Sum-rule bounds on the polarizability of ClPO

ClPO lies in the yz plane, with z pointing from P to O and Cl on the +y side. It has Cl–P = 2.11 Å, P–O = 1.48 Å and ∠ClPO = 110°. Ĥ is the Coulomb Hamiltonian of 8 electrons (32 more are frozen) in 8 orbitals: 3a″² 4a″² 15a′² 16a′² of Hartree–Fock (RHF) in aug-cc-pVDZ, and the 4 virtual combinations spanning their coupled response to an electric field along x. Its rounded integrals define a finite-basis problem, not the continuum one. Energies are in Eh, with totals counted from E(RHF) = −875.135 Eh. The Fock levels are 3a″ −0.558 (56% on O), 4a″ −0.483 (82% on Cl), 15a′ −0.481 (85% on Cl), 16a′ −0.438, v₁ 0.053, v₂ 0.197, v₃ 0.323 and v₄ 0.442. Percentages are uncertified weights of orbitals on atoms and, below, of vectors in excitations i → a of the RHF determinant (only the largest are listed).

ψ is the lowest of 900 ¹A′ states (in Cs). An excited state n, at ω above it, has strength s = |⟨n|X|ψ⟩|², where X sums the electrons' coordinates. Bound α_xx = 2Σs/ω in atomic units, from the sums m_k = Σsωᵏ, which are expectation values in ψ, and a sharp floor under ω. Bounds are rounded outwards. Widths are taken from the printed bounds; other table entries, intermediate steps and diagnostics use unrounded values.

X takes ψ into 864 excited ¹A″ states, as 31% 3a″ → v₂, 28% 4a″ → v₃ and 18% 15a′ → v₄. The lowest (96% 16a′ → v₁) has ω ≥ Δ = 0.260. Both ψ and Δ come from an untimed diagonalization, and are then verified. The sums are m₀ = 6.35548, m₁ = 3.57298, m₂ = 2.11719 and m₃ = 1.30996. Putting every ω at Δ gives Unsöld's α_xx ≤ 2m₀/Δ = 12.711/0.260 ≈ 48.9. The mean is a₁ = m₁/m₀ = 0.56219, so by convexity α_xx ≥ 12.711/0.56219 ≈ 22.6. With the variance b₁² = m₂/m₀ − a₁² ≈ 0.01707, the worst case is a 2×2 matrix with elements a₁, b₁ and a* that has one level at Δ. That needs a* = 0.260 + 0.01707/(0.56219 − 0.260) ≈ 0.3165, so α_xx ≤ 12.711/(0.56219 − 0.01707/0.3165) ≈ 25.1. From m₃ the true element is a₂ ≈ 0.5411, and 12.711/(0.56219 − 0.01707/0.5411) ≈ 23.95 is a lower bound again. In general the sums through m_2k fix k Lanczos steps, and α_xx = 2m₀/(a₁ − b₁²/(a₂ − b₂²/…)). As the derivatives of 1/ω alternate in sign, this is too low when cut off after a_k (Gauss), and too high when closed by the a* that puts a pole at Δ (Radau):
k | a_k | b_k | a* | α_xx ≥ | ≤ | width/middle
1 | 0.5622 | 0.1307 | 0.3165 | 22.6 | 25.1 | 10%
2 | 0.5411 | 0.3006 | 0.6623 | 23.95 | 24.45 | 2.1%
3 | 0.9826 | 0.4458 | 0.8804 | 24.24 | 24.37 | 0.53%
4 | 1.212 | 0.5976 | 1.336 | 24.324 | 24.354 | 0.12%
5 | 1.504 | 0.4748 | 1.596 | 24.3490 | 24.3526 | 0.015%

The 5 steps take 3 ms. At k = 2, Gauss puts the rounded strengths 2.922 at 0.421 and 3.433 at 0.683, and Radau 0.681 at 0.260, 5.338 at 0.578 and 0.337 at 0.928. The uncertified spectrum's main lines are 0.557 at 0.260 (96% 16a′ → v₁), 2.91 at 0.512 (75% 3a″ → v₂) and 2.16 at 0.679 (86% 15a′ → v₄). Radau's pole at Δ gives 21% of its bound, and the real level 18% of α_xx. The upper side has 19% of the unrounded slack. The oscillator strengths sum to 2m₁ = 7.15, against 8 active electrons.

For comparison, coupled Hartree–Fock with all electrons and all of aug-cc-pVDZ gives α_xx = 29.4 (uncertified). At a frequency ν < 0.260, 2/ω becomes 1/(ω − ν) + 1/(ω + ν). At k = 5, the ν² coefficient of α_xx lies in [126.53, 127.16], and α_xx(ν) in:
ν | k = 1 | k = 2 | k = 5
0.078 | [23.0, 26.1] | [24.58, 25.32] | [25.1639, 25.1726]
0.16 | [24.6, 31.0] | [26.8, 29.2] | [28.681, 28.753]
0.23 | [27.1, 55.5] | [31.1, 46.9] | [42.0, 43.9]

Changing P–O from 1.48 Å, with new orbitals:
P–O | Δ | m₀ | a₁ | b₁ | α_xx at k = 1 | at k = 5
1.70 Å | 0.222 | 6.323 | 0.5537 | 0.162 | [22.8, 27.1] | [25.173, 25.196]
2.00 Å | 0.170 | 5.967 | 0.5423 | 0.179 | [22.0, 28.6] | [25.14, 25.25]
2.40 Å | 0.207 | 5.136 | 0.5376 | 0.218 | [19.1, 25.6] | [22.960, 23.010]